Foreseeing from small pieces where a 2-RDM bound needs help: 8 electrons in 8 orbitals of vinyl chloride with its H4–C1–C2–Cl dihedral at 180°

Vinyl chloride (C₂H₃Cl, SMILES C=CCl, with its heavy atoms numbered from the left), with its H4–C1–C2–Cl dihedral at 180°. Bond lengths in Å: C1–C2 1.32; C2–Cl 1.72; C1–H5 1.08. We keep 8 electrons in 8 localized RHF/6-31G orbitals, and freeze the other 24. Filled in the mean field: 1 = σ(C1–C2), 2 = σ(C2–Cl), 3 = σ(C1–H5), 4 = π(C1–C2). Empty: 5 = π*(C1–C2), 6 = σ*(C2–Cl), 7 = σ*(C1–H5), 8 = σ*(C1–C2).

H = Σ h_pq E_pq + ½ Σ (pq|rs)(E_pq E_rs − δ_qr E_ps), where E_pq = a_p†a_q + b_p†b_q, and a and b annihilate up and down electrons. Our bounds are for this finite model, defined by these rounded integrals, with h_pq = h_qp, (pq|rs) = (qp|rs) = (rs|pq) and all others zero. Repulsion integrals under 15 were replaced by their mean field. All energies are in millihartree.
h11 = −4249, h22 = −3360, h33 = −3405, h44 = −3265, h55 = −3069, h66 = −2666, h77 = −2504, h88 = −2920, h12 = −129, h13 = −141, h16 = −45, h17 = −52, h18 = −25, h23 = −32, h26 = −469, h27 = 16, h28 = 88, h36 = 29, h37 = −384, h38 = −141, h45 = −10, h67 = −91, h68 = 85, h78 = −49
(11|11) = 764, (11|22) = 380, (11|33) = 414, (11|44) = 520, (11|55) = 518, (11|66) = 426, (11|77) = 421, (11|88) = 682, (22|22) = 619, (22|33) = 237, (22|44) = 345, (22|55) = 360, (22|66) = 550, (22|77) = 233, (22|88) = 381, (33|33) = 692, (33|44) = 371, (33|55) = 399, (33|66) = 245, (33|77) = 645, (33|88) = 429, (44|44) = 458, (44|55) = 465, (44|66) = 368, (44|77) = 366, (44|88) = 500, (55|55) = 495, (55|66) = 388, (55|77) = 394, (55|88) = 521, (66|66) = 548, (66|77) = 243, (66|88) = 427, (77|77) = 650, (77|88) = 435, (88|88) = 662
(13|13) = 16, (14|14) = 66, (15|15) = 25, (16|16) = 24, (17|17) = 19, (18|18) = 143, (26|26) = 138, (34|34) = 18, (35|35) = 26, (37|37) = 158, (38|38) = 22, (45|45) = 140, (48|48) = 28, (56|56) = 19, (57|57) = 18, (58|58) = 41, (68|68) = 26, (78|78) = 23
(11|16) = −18, (11|26) = 118, (11|28) = −25, (11|37) = 103, (11|38) = 33, (22|12) = 21, (22|16) = 31, (22|18) = −73, (22|27) = −16, (22|37) = 22, (22|38) = 21, (22|45) = −96, (33|13) = 24, (33|17) = 26, (33|18) = 85, (33|26) = 35, (33|28) = −19, (33|36) = −29, (33|45) = 112, (33|68) = −17, (44|26) = 89, (44|37) = 74, (44|38) = 17, (55|26) = 94, (55|37) = 87, (66|12) = 17, (66|16) = 21, (66|18) = −90, (66|26) = 55, (66|37) = 30, (66|38) = 23, (66|45) = −104, (77|13) = 16, (77|17) = 19, (77|18) = 90, (77|26) = 36, (77|28) = −19, (77|36) = −25, (77|45) = 107, (88|16) = −16, (88|26) = 118, (88|28) = −18, (88|37) = 109, (88|38) = 22, (88|67) = −15
(12|16) = 16, (13|17) = 15, (14|35) = 18, (14|58) = 48, (15|48) = 26, (16|68) = −20, (17|78) = 18, (18|26) = −40, (18|37) = 37, (18|45) = 108, (24|56) = −15, (25|56) = 15, (26|45) = −41, (28|68) = 17, (34|35) = 21, (34|57) = 16, (35|47) = 15, (35|57) = 19, (37|45) = 36, (38|78) = 18, (46|56) = −15

We want to raise a lower bound on the energy E of the lowest singlet. In a large molecule, trying every condition would be too slow. Can small pieces of it, as in the method of increments, tell us which to add? The variational 2-RDM (two-electron reduced density matrix) lower bound, or bootstrap, is a semidefinite program. Its unknowns are the one- and two-body moments (expectation values), and it minimizes ⟨H⟩ under conditions that the true state meets. The moments that it finds, the minimizer, need not be those of any state. They can be taken real, and averaged over spin rotations and the changes of orbitals' signs that leave H unchanged. We start with the sum rules ⟨N⟩ = 8, ⟨E_pq N⟩ = 8⟨E_pq⟩ and ⟨S²⟩ = 0, and with ⟨O†O⟩ ≥ 0 for every O that removes two electrons (the P condition), adds two (Q) or moves one (G). At each step we try several further conditions, and keep the cheapest that gains at least half as much as the best.

For orbital 1, say, α1 = a1†a1, β1 = b1†b1, α1′ = 1 − α1, n1 = E11, m1 = 2 − n1, S1 is its spin, and z1, s1 and d1 project on zero, single and double occupation. A configuration lists the number of electrons in each orbital. The upper bound comes from a trial state, here the lowest singlet eigenvector, at −17242.580. Its main configurations, with their weights rounded down, are 22220000 93.8%, 22202000 3.0%, 12211001 0.72%, 22020020 0.72%, 20220200 0.68%, 02220002 0.22%. Numbers are computed in floating point unless they are called proved. Proved bounds are rounded outwards. Unproved energies and gains can be off by 1 in their last digit, as we round them so that they add up. Working uses the printed numbers, an expectation value given without working uses the unrounded moments, and a 0 may be a small number rounded.

We group each empty orbital with the filled one with which it has the largest exchange integral (pq|pq), which gives {1,8}, {2,6}, {3,7} and {4,5}. A piece is a few of these groups, with the other orbitals frozen at their mean-field occupations. P, Q and G are exact for two electrons or two holes, so the error starts with pairs of groups. We compare them with the lowest singlet of each such piece that has two to four empty orbitals.
piece | filled orbitals | largest integral that excites both | gap
{1,2,6,8} | σ(C1–C2) and σ(C2–Cl) | (18|26) = −40 | 0.300
{1,3,7,8} | σ(C1–C2) and σ(C1–H5) | (18|37) = 37 | 0.469
{1,4,5,8} | σ(C1–C2) and π(C1–C2) | (18|45) = 108 | 1.021
{2,3,6,7} | σ(C2–Cl) and σ(C1–H5) | none | 0.004
{2,4,5,6} | σ(C2–Cl) and π(C1–C2) | (26|45) = −41 | 0.590
{3,4,5,7} | σ(C1–H5) and π(C1–C2) | (37|45) = 36 | 2.387
If these errors simply added, the whole bound's would be 4.771.

Step 1. P, Q and G give −17250.473, which leaves a gap of 7.893. We show a few of the moments, rounded, in units of 10⁻⁴. We mostly pick ones that differ a lot from the trial state's, or that a test below depends on.
moment | meaning | trial state | minimizer
z1 | σ(C1–C2) empty | 29 | 47
z3 | σ(C1–H5) empty | 79 | 106
m1m3 | holes in σ(C1–C2) times holes in σ(C1–H5) | 9 | 134
m3n8 | holes in σ(C1–H5) times electrons in σ*(C1–C2) | 11 | 127
S1·S5 | spin correlation of σ(C1–C2) and π*(C1–C2) | 18 | 33
S3·S4 | spin correlation of σ(C1–H5) and π(C1–C2) | −12 | −19
E54² | a pair from π(C1–C2) to π*(C1–C2) | −3475 | −3671
Against the trial state, the minimizer changes the terms of H that move no electrons by +10.82. Among the others, it saves most on moving a pair from π(C1–C2) to π*(C1–C2) (−2.75), then two electrons from σ(C1–C2) and π(C1–C2) to π*(C1–C2) and σ*(C1–C2) (−2.47), then a pair from σ(C1–H5) to σ*(C1–H5) (−2.37).
With K = n5 + n6 + n7 + n8 electrons excited, ⟨K(K − 1)⟩/⟨K⟩ would be 1 for double excitations alone. It is 1.08 in the trial state and 1.85 in the minimizer, whose excitations come in larger bunches.

To find the numbered tests, we scan thousands of simple inequalities at the minimizer, and pick a few that it breaks, favouring short ones with a large estimated gain.

(1) The spin of π*(C1–C2) can couple to σ(C1–C2) only while that holds one electron, and S1·S5 is −¾ in a singlet and ¼ in a triplet. So S1·S5 ≤ ¼ s1.
⟨¼ s1 − S1·S5⟩ = ¼(72) − 33 = −15, which is impossible. The trial state gives 3.7.

(2) X = α3′ + α4′ − β3′ takes integer values, so X(X − 1) ≥ 0.
⟨½X(X − 1)⟩ = ⟨β3′ − α3′β3′ + α3′α4′ − β3′α4′⟩ = 110 − 106 + 31 − 43 = −8, which is impossible. The trial state gives 3.5.

Erdahl's T1 condition is ⟨O†O + OO†⟩ ≥ 0 for any sum O of products of three annihilators. The three-body terms cancel. T2 is like T1, but for products of a creator followed by two annihilators. Braces limit O to some orbitals. Doublet or quartet limits O to that spin. We can ask that a few orbitals have a positive reduced density matrix, with only the electron numbers and spins that the other orbitals can complete. Its higher moments are new unknowns, shared with any other condition on those orbitals.
A condition's cost is its number of Lagrange multipliers: one for an equation or inequality, and r(r + 1)/2 for each spin block with r rows, which makes 6304 for P, Q and G. Its gain is the rise in the bound when we add it and solve again. Its gain in its piece is defined in the same way, for the piece made of its own orbitals, with the conditions kept so far that lie there.
condition | cost | gain in its piece | gain
T1 on {1,2,6,8} | 220 | 0.285 | 0.447
T1 on {2,3,6,7} | 220 | 0.001 | 0.137
T1 on {2,4,5,6} | 220 | 0.492 | 0.306
quartet T2 on {1,3,7,8} | 300 | 0.456 | 0.376
density matrix of {1,4,5,8} | 945 | 1.021 | 1.801
density matrix of {3,4,5,7} | 945 | 2.387 | 2.238
We keep the density matrix of {3,4,5,7}, and the gap falls to 5.655.

Step 2.
moment | meaning | trial state | minimizer
d8 | σ*(C1–C2) doubly occupied | 28 | 41
m1m3 | holes in σ(C1–C2) times holes in σ(C1–H5) | 9 | 136
m3n8 | holes in σ(C1–H5) times electrons in σ*(C1–C2) | 11 | 129
S4·S8 | spin correlation of π(C1–C2) and σ*(C1–C2) | 18 | 28
E54² | a pair from π(C1–C2) to π*(C1–C2) | −3475 | −3641
⟨K(K − 1)⟩/⟨K⟩ is 1.73, against 1.08 in the trial state.

The negative eigenvalues of the whole T1 matrix, over spin orbitals, add up to −1959 in those units, with most weight on products of the orbitals 157 (6%), 348 (5%), 156 (5%) and 158 (4%). Those of T2 add up to −9633, led by 5†45 (2%), 3†15 (2%), 8†57 (2%) and 4†45 (2%).

(3) W = 3 S1·S8 + 2 S5·S8 vanishes unless σ*(C1–C2) has an unpaired electron. If only orbital 1 has one too, W ≥ −9/4, and if only 5 has, W ≥ −3/2. If both have, W is 5/4 in the quartet and −5/4 ± ½√7 in the doublets. So, rounding down, W ≥ −(21/8) s8.
⟨(21/8) s8 + 3 S1·S8 + 2 S5·S8⟩ = (21/8)(78) + 3(−47) + 2(−47) ≈ −30, which is impossible. The trial state gives 13.5.

(4) The spin of π(C1–C2) can couple to σ*(C1–C2) only while that holds one electron. So S4·S8 ≤ ¼ s8.
⟨¼ s8 − S4·S8⟩ = ¼(78) − 28 = −8.5, which is impossible. The trial state gives 3.4.

T2′ extends T2 by letting each of its two squares add its own single annihilators, on any of the same orbitals, to O.
condition | cost | gain in its piece | gain
T1 on {1,2,6,8} | 220 | 0.285 | 0.330
T1 on {1,3,7,8} | 220 | 0.456 | 0.278
T1 on {2,3,6,7} | 220 | 0.001 | 0.124
quartet T2 on {2,4,5,6} | 300 | 0.492 | 0.243
quartet T2 on {3,4,5,7} | 300 | 0.000 | 0.000
density matrix of {1,4,5,8} | 945 | 1.021 | 1.453
T1 on {1,3,4,5,7,8} | 2695 | 2.024 | 2.024
T2′ on {1,4,5,8} | 2928 | 1.020 | 1.259
We keep the density matrix of {1,4,5,8}, and the gap falls to 4.202.

Step 3.
moment | meaning | trial state | minimizer
m1m3 | holes in σ(C1–C2) times holes in σ(C1–H5) | 9 | 123
m2n5 | holes in σ(C2–Cl) times electrons in π*(C1–C2) | 32 | 120
m2n6 | holes in σ(C2–Cl) times electrons in σ*(C2–Cl) | 320 | 366
m3n8 | holes in σ(C1–H5) times electrons in σ*(C1–C2) | 11 | 126
E81E54 | electrons from σ(C1–C2) to σ*(C1–C2) and from π(C1–C2) to π*(C1–C2) | −1515 | −1607
⟨K(K − 1)⟩/⟨K⟩ is 1.68, against 1.08 in the trial state.

(5) This tests the amplitude for moving two electrons from σ(C2–Cl) and π*(C1–C2) to π(C1–C2) and σ*(C2–Cl) with the T1 operators u = a2b5a6, v = b2a4a6 and w = a4a6b6, writing (u,v) for ⟨u†v + vu†⟩.
(u,u) = ⟨α2β5α6 + α2′β5′α6′⟩ = ⟨α2′ − α2′β5 − α2′α6 + β5α6⟩ = 99 − 32 − 98 + 31 = 0
(v,v) = ⟨β2α4α6 + β2′α4′α6′⟩ = ⟨α6 + β2′α4′ − β2′α6 − α4′α6⟩ = 104 + 29 − 86 − 32 = 15
(w,w) = ⟨α4α6β6 + α4′α6′β6′⟩ = ⟨α4′ − α4′α6 − α4′β6 + α6β6⟩ = 398 − 32 − 32 + 89 = 423
(u,v) = ⟨−a2†b5†b2a4⟩ = 9
(u,w) = ⟨−a4†b6†b5a2⟩ = −47
(v,w) = ⟨−b6†b2α4′ + b6†b2α6⟩ = −1 + (−7) = −8
For O = 9u − 3v + w, (O,O) = 81(0) + 9(15) + 423 − 54(9) + 18(−47) − 6(−8) = −726, which is impossible. The trial state gives 474.

From here on, if no candidate gains much, we also try T2′ on one or two pieces of three groups, which we pick by an estimate on the whole molecule.
condition | cost | gain in its piece | gain
T1 on {1,4,5,8} | 220 | 0.000 | 0.000
T1 on {3,4,5,7} | 220 | 0.000 | 0.000
T1 on {1,3,4,5,7,8} | 2695 | 0.911 | 1.014
T2′ on {1,2,6,8} | 2928 | 0.300 | 0.356
T2′ on {1,3,7,8} | 2928 | 0.469 | 0.570
T2′ on {2,3,6,7} | 2928 | 0.004 | 0.158
T2′ on {2,4,5,6} | 2928 | 0.582 | 0.310
quartet T2 on {1,2,3,6,7,8} | 4095 | 0.923 | 0.840
quartet T2 on {1,2,4,5,6,8} | 4095 | 0.728 | 0.702
We keep T1 on {1,3,4,5,7,8}, and the gap falls to 3.188.

Step 4.
moment | meaning | trial state | minimizer
d6 | σ*(C2–Cl) doubly occupied | 75 | 89
m3n6 | holes in σ(C1–H5) times electrons in σ*(C2–Cl) | 5 | 96
n6n7 | electrons in σ*(C2–Cl) times electrons in σ*(C1–H5) | 4 | 97
E42E65 | electrons from σ(C2–Cl) to π(C1–C2) and from π*(C1–C2) to σ*(C2–Cl) | 156 | 284
E81E54 | electrons from σ(C1–C2) to σ*(C1–C2) and from π(C1–C2) to π*(C1–C2) | −1515 | −1585
Against the trial state, the minimizer changes the terms of H that move no electrons by +6.93. Among the others, it saves most on moving two electrons from σ(C1–C2) and π(C1–C2) to π*(C1–C2) and σ*(C1–C2) (−1.54), then a pair from π(C1–C2) to π*(C1–C2) (−1.13), then a pair from σ(C2–Cl) to σ*(C2–Cl) (−1.03).
⟨K(K − 1)⟩/⟨K⟩ is 1.57, against 1.08 in the trial state.

The negative eigenvalues of T1 add up to −977, led by 237 (6%), 246 (6%), 256 (6%) and 456 (4%). Those of T2 add up to −4855, led by 6†26 (2%), 5†45 (2%), 4†45 (2%) and 6†56 (2%).

(6) This tests the amplitude for moving two electrons from σ(C2–Cl) and π*(C1–C2) to π(C1–C2) and σ*(C2–Cl) with the T2 operators u = b6†a4a6, v = b5†a2a6 and w = b6†a2a5.
(u,u) = ⟨α4α6β6′ + α4′α6′β6⟩ = ⟨α6 − α4′α6 + α4′β6 − α6β6⟩ = 105 − 35 + 33 − 89 = 14
(v,v) = ⟨α2β5′α6 + α2′β5α6′⟩ = ⟨α6 + α2′β5 − α2′α6 − β5α6⟩ = 105 + 32 − 98 − 34 = 5
(w,w) = ⟨α2α5β6′ + α2′α5′β6⟩ = ⟨α5 − α2′α5 + α2′β6 − α5β6⟩ = 396 − 28 + 86 − 34 = 420
(u,v) = ⟨−a2†b6†b5a4⟩ = −7
(u,w) = ⟨a4†a6†a5a2⟩ = 95
(v,w) = ⟨−a6†b6†b5a5⟩ = 4
For O = 8u + 3v − 2w, (O,O) = 64(14) + 9(5) + 4(420) + 48(−7) − 32(95) − 12(4) = −803, which is impossible. The trial state gives 505.

condition | cost | gain in its piece | gain
T1 on {1,2,6,8} | 220 | 0.285 | 0.209
T1 on {1,3,7,8} | 220 | 0.456 | 0.000
density matrix of {2,4,5,6} | 945 | 0.590 | 0.332
T2′ on {1,4,5,8} | 2928 | 0.000 | 0.000
T2′ on {2,3,6,7} | 2928 | 0.004 | 0.204
quartet T2 on {1,2,3,6,7,8} | 4095 | 0.923 | 0.550
quartet T2 on {1,2,4,5,6,8} | 4095 | 0.728 | 0.640
quartet T2 on {2,3,4,5,6,7} | 4095 | 0.659 | 0.633
T2′ on {1,2,3,6,7,8} | 30201 | 1.168 | 1.069
We keep quartet T2 on {1,2,4,5,6,8}, and the gap falls to 2.548.

Step 5.
moment | meaning | trial state | minimizer
m3n6 | holes in σ(C1–H5) times electrons in σ*(C2–Cl) | 5 | 81
n6n7 | electrons in σ*(C2–Cl) times electrons in σ*(C1–H5) | 4 | 77
E76 | an electron from σ*(C2–Cl) to σ*(C1–H5) | 19 | 54
E54² | a pair from π(C1–C2) to π*(C1–C2) | −3475 | −3542
E81E54 | electrons from σ(C1–C2) to σ*(C1–C2) and from π(C1–C2) to π*(C1–C2) | −1515 | −1570
⟨K(K − 1)⟩/⟨K⟩ is 1.41, against 1.08 in the trial state.

(7) This tests the amplitude for moving an electron from σ*(C2–Cl) to σ*(C1–H5) with the T2 operators u = b7†a2a6, v = b7†a2a7 and w = b6†a2a6.
(u,u) = ⟨α2α6β7′ + α2′α6′β7⟩ = ⟨α6 − α2′α6 + α2′β7 − α6β7⟩ = 101 − 93 + 19 − 21 = 6
(v,v) = ⟨α2α7β7′ + α2′α7′β7⟩ = ⟨α7 − α2′α7 + α2′β7 − α7β7⟩ = 96 − 18 + 19 − 82 = 15
(w,w) = ⟨α2α6β6′ + α2′α6′β6⟩ = ⟨α6 − α2′α6 + α2′β6 − α6β6⟩ = 101 − 93 + 81 − 83 = 6
(u,v) = ⟨a7†a6 − a7†a6α2′ − a7†a6β7⟩ = 27 − 6 − 2 = 19
(u,w) = ⟨b7†b6α2′ − b7†b6α6⟩ = 7 − 6 = 1
(v,w) = ⟨−a6†b7†b6a7⟩ = −3
For O = 3u − 2v − w, (O,O) = 9(6) + 4(15) + 6 − 12(19) − 6(1) + 4(−3) = −126, which is impossible. The trial state gives 48.

condition | cost | gain in its piece | gain
T1 on {1,2,6,8} | 220 | 0.285 | 0.011
T1 on {1,4,5,8} | 220 | 0.000 | 0.000
quartet T2 on {2,3,6,7} | 300 | 0.001 | 0.137
density matrix of {1,3,7,8} | 945 | 0.469 | 0.226
T2′ on {2,4,5,6} | 2928 | 0.582 | 0.019
quartet T2 on {1,2,3,6,7,8} | 4095 | 0.923 | 0.322
quartet T2 on {1,3,4,5,7,8} | 4095 | 0.101 | 0.104
quartet T2 on {2,3,4,5,6,7} | 4095 | 0.659 | 0.315
T2′ on {1,2,3,6,7,8} | 30201 | 1.168 | 0.754
The last addition has cut the gain of T1 on {1,2,6,8} from 0.209 to 0.011. We keep T2′ on {1,2,3,6,7,8}, and the gap falls to 1.794.

Step 6.
moment | meaning | trial state | minimizer
m2n5 | holes in σ(C2–Cl) times electrons in π*(C1–C2) | 32 | 81
m4n6 | holes in π(C1–C2) times electrons in σ*(C2–Cl) | 33 | 91
n5n6 | electrons in π*(C1–C2) times electrons in σ*(C2–Cl) | 32 | 87
E62E54 | electrons from σ(C2–Cl) to σ*(C2–Cl) and from π(C1–C2) to π*(C1–C2) | 817 | 927
E81E54 | electrons from σ(C1–C2) to σ*(C1–C2) and from π(C1–C2) to π*(C1–C2) | −1515 | −1574
⟨K(K − 1)⟩/⟨K⟩ is 1.25, against 1.08 in the trial state.

The negative eigenvalues of T1 add up to −165, led by 347 (12%), 357 (11%), 256 (11%) and 246 (9%). Those of T2 add up to −904, led by 5†45 (6%), 4†45 (4%), 5†37 (3%) and 6†56 (3%).

condition | cost | gain in its piece | gain
T1 on {1,2,6,8} | 220 | 0.285 | 0.000
T1 on {1,3,7,8} | 220 | 0.456 | 0.000
quartet T2 on {3,4,5,7} | 300 | 0.000 | 0.000
density matrix of {2,3,6,7} | 945 | 0.004 | 0.047
density matrix of {2,4,5,6} | 945 | 0.590 | 0.042
T2′ on {1,4,5,8} | 2928 | 0.000 | 0.000
quartet T2 on {1,2,3,6,7,8} | 4095 | 0.000 | 0.000
quartet T2 on {2,3,4,5,6,7} | 4095 | 0.659 | 0.036
T2′ on {1,3,4,5,7,8} | 30201 | 0.576 | 0.339
We keep T2′ on {1,3,4,5,7,8}, and the gap falls to 1.455.

At four of the six steps, a condition with the largest gain in its piece also gained most in the whole. These six additions cost 69082. Leaving out each addition in turn would lose 0.005, 0.046, 0.000, 0.267, 0.613 and 0.339. So T1 on {1,3,4,5,7,8} could now be dropped. For comparison, P, Q and G would leave 1.975 with all of T1 at a cost of 15792, or 0.168 with all of T2′ at a cost of 164856.

For the conditions that we kept, the Lagrange multipliers write H as a constant plus terms with nonnegative expectation values (a sum-of-squares certificate, too long to print). Rounding them and the trial state, checking in exact arithmetic and rounding the result outwards proves −17244.036 ≤ E ≤ −17242.579.
Evaluating the certificate in the trial state shows where the remaining gap is, rounded so as to add up: 0.080 in P, 0.081 in Q, 0.632 in G, 0.015 in the density matrix of {3,4,5,7}, 0.086 in the density matrix of {1,4,5,8}, 0.103 in quartet T2 on {1,2,4,5,6,8}, 0.223 in T2′ on {1,2,3,6,7,8} and 0.235 in T2′ on {1,3,4,5,7,8}. The other condition has under 0.001.